Testing whether energies add for a linear rotor in an axial field

(a) A linear rotor has H = L² + V with V = −10 cos θ − 2 cos²θ, in units of its rotational constant. E₀ is its lowest energy. The ground state has no node, so work among functions of θ alone. Here ∇²ψ = ψ″ + ψ′ cot θ, with weight sin θ. With c = cos θ ∈ [−1, 1], V = −2c² − 10c. Let e₁ and e₂ be the corresponding energies with V replaced by V₁ = −10c and by V₂ = −2c². Prove or refute the claim E₀ ≥ e₁ + e₂.
(b) As in (a), with V = −10 cos θ − 6 cos²θ (which becomes −6c² − 10c) and V₂ = −6c².
(c) As in (a), with V = −10 cos θ − 10 cos²θ (which becomes −10c² − 10c) and V₂ = −10c².

Bounds are rounded outwards (lower ones down, upper ones up). Percentages and bounds on e₁ + e₂ come from the rounded numbers as printed.

(a) Adding the two Hamiltonians counts the kinetic energy twice, so the claim is not automatic. For real W(θ), integrating ‖ψ′ + Wψ‖² by parts gives H = A†A + U, with A = d/dθ + W and U = V + div W − W², where div W = W′ + W cot θ. As A†A ≥ 0, H ≥ inf U, and a number lies under U if the difference can be written with no negative term.

For V₁. With W = a sin θ, U = a²c² + (2a − 10)c − a², and inf U is largest near a = 1.97. For W = 2 sin θ,
  div W = 4c and W² = 4 − 4c²
  U = 4c² − 6c − 4
  U + 25/4 = 4c² − 6c + 9/4 = 4(c − 3/4)² ≥ 0
so e₁ ≥ −25/4 = −6.25.

For V₂. With W = ac sin θ, U = a²c⁴ + (−a² + 3a − 2)c² − a, and inf U is largest near a = 0.684. For W = (2c/3) sin θ,
  div W = 2c² − 2/3 and W² = 4c²/9 − 4c⁴/9
  U = 4c⁴/9 − 4c²/9 − 2/3
  U + 7/9 = 4c⁴/9 − 4c²/9 + 1/9 = (4/9)(c² − 1/2)² ≥ 0
so e₂ ≥ −7/9 > −0.778.

For V. Take ψ = 1 + 5c + 5c², so that ψ′ = (−10c − 5) sin θ. Averaging over the normalized measure, ⟨cⁿ⁺²⟩/⟨cⁿ⟩ = (n + 1)/(n + 3) and odd moments vanish, so ⟨c²⟩ = 1/3, ⟨c⁴⟩ = 1/5 and ⟨c⁶⟩ = 1/7. Then
  norm = ⟨25c⁴ + 50c³ + 35c² + 10c + 1⟩ = 5 + 35/3 + 1 = 53/3
  kinetic = ⟨−100c⁴ − 100c³ + 75c² + 100c + 25⟩ = −20 + 25 + 25 = 30
  potential = ⟨−50c⁶ − 350c⁵ − 570c⁴ − 370c³ − 102c² − 10c⟩ = −50/7 − 114 − 34 = −1086/7
and E₀ ≤ (30 − 1086/7)/(53/3) = −2628/371 < −7.083.

So E₀ ≤ −7.083 < −7.028 ≤ e₁ + e₂, and the claim is false. Numerically (uncertified) e₁ ≈ −6.0451, e₂ ≈ −0.7294 and E₀ ≈ −7.3677, so the sum is off by 13% of the zero-point energy (4.63).

(b) For V₁. With W = a sin θ, U = a²c² + (2a − 10)c − a², and inf U is largest near a = 1.97. For W = 2 sin θ,
  div W = 4c and W² = 4 − 4c²
  U = 4c² − 6c − 4
  U + 25/4 = 4c² − 6c + 9/4 = 4(c − 3/4)² ≥ 0
so e₁ ≥ −25/4 = −6.25.

For V₂. With W = ac sin θ, U = a²c⁴ + (−a² + 3a − 6)c² − a, and inf U is largest near a = 1.77. For W = 2c sin θ,
  div W = 6c² − 2 and W² = 4c² − 4c⁴
  U = 4c⁴ − 4c² − 2
  U + 3 = 4c⁴ − 4c² + 1 = 4(c² − 1/2)² ≥ 0
so e₂ ≥ −3.

For V. Take ψ = 1 + 6c + 6c², so that ψ′ = (−12c − 6) sin θ. Averaging over the normalized measure, ⟨cⁿ⁺²⟩/⟨cⁿ⟩ = (n + 1)/(n + 3) and odd moments vanish, so ⟨c²⟩ = 1/3, ⟨c⁴⟩ = 1/5 and ⟨c⁶⟩ = 1/7. Then
  norm = ⟨36c⁴ + 72c³ + 48c² + 12c + 1⟩ = 36/5 + 16 + 1 = 121/5
  kinetic = ⟨−144c⁴ − 144c³ + 108c² + 144c + 36⟩ = −144/5 + 36 + 36 = 216/5
  potential = ⟨−216c⁶ − 792c⁵ − 1008c⁴ − 552c³ − 126c² − 10c⟩ = −216/7 − 1008/5 − 42 = −9606/35
and E₀ ≤ (216/5 − 9606/35)/(121/5) = −8094/847 < −9.55.

So E₀ ≤ −9.55 < −9.25 ≤ e₁ + e₂, and the claim is false. Numerically (uncertified) e₁ ≈ −6.045, e₂ ≈ −2.600 and E₀ ≈ −10.168, so the sum is off by 26% of the zero-point energy (5.83).

(c) For V₁. With W = a sin θ, U = a²c² + (2a − 10)c − a², and inf U is largest near a = 1.97. For W = 2 sin θ,
  div W = 4c and W² = 4 − 4c²
  U = 4c² − 6c − 4
  U + 25/4 = 4c² − 6c + 9/4 = 4(c − 3/4)² ≥ 0
so e₁ ≥ −25/4 = −6.25.

For V₂. With W = ac sin θ, U = a²c⁴ + (−a² + 3a − 10)c² − a, and inf U is largest near a = 2.52. For W = (5c/2) sin θ,
  div W = 15c²/2 − 5/2 and W² = 25c²/4 − 25c⁴/4
  U = 25c⁴/4 − 35c²/4 − 5/2
  U + 89/16 = 25c⁴/4 − 35c²/4 + 49/16 = (25/4)(c² − 7/10)² ≥ 0
so e₂ ≥ −89/16 > −5.57.

For V. Take ψ = 1 + 10c + 12c², so that ψ′ = (−24c − 10) sin θ. Averaging over the normalized measure, ⟨cⁿ⁺²⟩/⟨cⁿ⟩ = (n + 1)/(n + 3) and odd moments vanish, so ⟨c²⟩ = 1/3, ⟨c⁴⟩ = 1/5 and ⟨c⁶⟩ = 1/7. Then
  norm = ⟨144c⁴ + 240c³ + 124c² + 20c + 1⟩ = 144/5 + 124/3 + 1 = 1067/15
  kinetic = ⟨−576c⁴ − 480c³ + 476c² + 480c + 100⟩ = −576/5 + 476/3 + 100 = 2152/15
  potential = ⟨−1440c⁶ − 3840c⁵ − 3640c⁴ − 1440c³ − 210c² − 10c⟩ = −1440/7 − 728 − 70 = −7026/7
and E₀ ≤ (2152/15 − 7026/7)/(1067/15) = −90326/7469 < −12.09.

So E₀ ≤ −12.09 < −11.82 ≤ e₁ + e₂, and the claim is false. Numerically (uncertified) e₁ ≈ −6.045, e₂ ≈ −4.977 and E₀ ≈ −13.123, so the sum is off by 31% of the zero-point energy (6.88).